Two spin-½ fermions on a ring with two barriers

Two spin-½ fermions (ħ = m = 1) move in the continuum on a ring of circumference 4, with −2 ≤ x ≤ 2, in the potential v(x) = 2χ[−1.25, −0.75] + 0.5χ[0.5, 1.5], where χ is 1 on its interval and 0 elsewhere. They have the Rydberg-dressed repulsion w(r) = 1/[1 + (r/2)⁶] along the chord r = (4/π)|sin(πΔx/4)|. E is the lowest singlet without flux. What does a flux Φ of half a quantum do?

Bounds, including those on w and one-particle levels, are rounded outwards (lower ones down, upper ones up). Tabulated gaps come from the printed numbers.

The lowest one-particle levels are:
Φ | orbital | free wavenumber | energy to first order in v | certified at least
0 | 1 | 0 | 0 + 0.375 | 0.317
0 | 2, 3 | ±(1/2)π | 1.234 + 0.375 ± 0.305 | 1.301, 1.876
½ | 1, 2 | ±(1/4)π | 0.308 + 0.375 ± 0.131 | 0.536, 0.711
Dropping w gives E ≥ 2 × 0.317 = 0.634, and w ≥ w(4/π) ≥ 0.937 raises that to 1.571.

A preliminary trial state gives E ≤ 1.62. Bazley's inequality w ≥ P[P(w + c)⁻¹P]⁻¹P − c holds for any projection P and shift c > 0. If P keeps the orbital products with energy under the cutoff 1.62 + c, all others stay at or above 1.62, and a finite matrix gives the bound. For the orbitals (1,1) alone, ⟨w⟩ ≈ 0.980 would become 1/0.6756 − 0.5 ≈ 0.980 at c = 0.5. The cutoff 2.12 keeps (1,1) and (1,2), where 1/(w + 0.5) ≈ [[0.676, 0], [0, 0.669]]. From unrounded entries and orbital energies, H becomes [[1.6159, 0], [0, 2.6146]], which gives 1.615. The final trial state's main configurations in the first eight orbitals have these uncertified weights.
orbitals | energy | in that matrix's lowest state | in the final trial state
(1,1) | 2 × 0.317 = 0.634 | 1.0000 | 0.9999
all others | – | under 0.0005 | 0.0001

Rayleigh–Ritz gives upper bounds, and gaps are relative to w's effect, 0.982.
c | cutoff | states | lower | upper | gap | time
0.5 | 2.12 | 2 | 1.61594 | 1.61634 | 0.041% | 30 ms
3 | 4.62 | 6 | 1.616080 | 1.616143 | 0.0064% | 40 ms
10 | 11.62 | 15 | 1.616090 | 1.616136 | 0.0047% | 40 ms
30 | 31.62 | 42 | 1.616091 | 1.616136 | 0.0046% | 40 ms
At the fixed cutoff 11.62, c = 0.5 gives 1.616089, c = 5 gives 1.616090, c = 10 gives 1.616090 and c = 11 gives only the omitted states' 11.62 − 11 = 0.62. Altogether 1.616091 ≤ E ≤ 1.616136. Even without w, the enclosures of the orbital energies would leave a gap of 4.4×10⁻⁵.

The same method encloses the other states.
state | bound without w | main orbitals and weight | lower | upper | minus E
lowest triplet at Φ = 0 | 1.618 | (1,2), over 99% | 2.582167 | 2.582201 | [0.966031, 0.966110]
lowest singlet at Φ = ½ | 1.072 | (1,1), over 99% | 2.058856 | 2.058870 | [0.442720, 0.442779]
lowest triplet at Φ = ½ | 1.247 | (1,2), over 99% | 2.212813 | 2.212863 | [0.596677, 0.596772]
The flux raises the ground state by between 0.442720 and 0.442779. The ground state is a singlet at both fluxes.

Other repulsions give:
w | ground state at Φ = 0 | at Φ = ½ | shift
0.1/[1 + (r/2)⁶] | singlet [0.73384, 0.73390] | singlet [1.17235, 1.17237] | [0.43845, 0.43853]
0.25/[1 + (r/2)⁶] | singlet [0.88091, 0.88096] | singlet [1.32015, 1.32017] | [0.43919, 0.43926]
0.5/[1 + (r/2)⁶] | singlet [1.12599, 1.12605] | singlet [1.56644, 1.56646] | [0.44039, 0.44047]
1.5/[1 + (r/2)⁶] | singlet [2.10608, 2.10613] | singlet [2.55104, 2.55106] | [0.44491, 0.44498]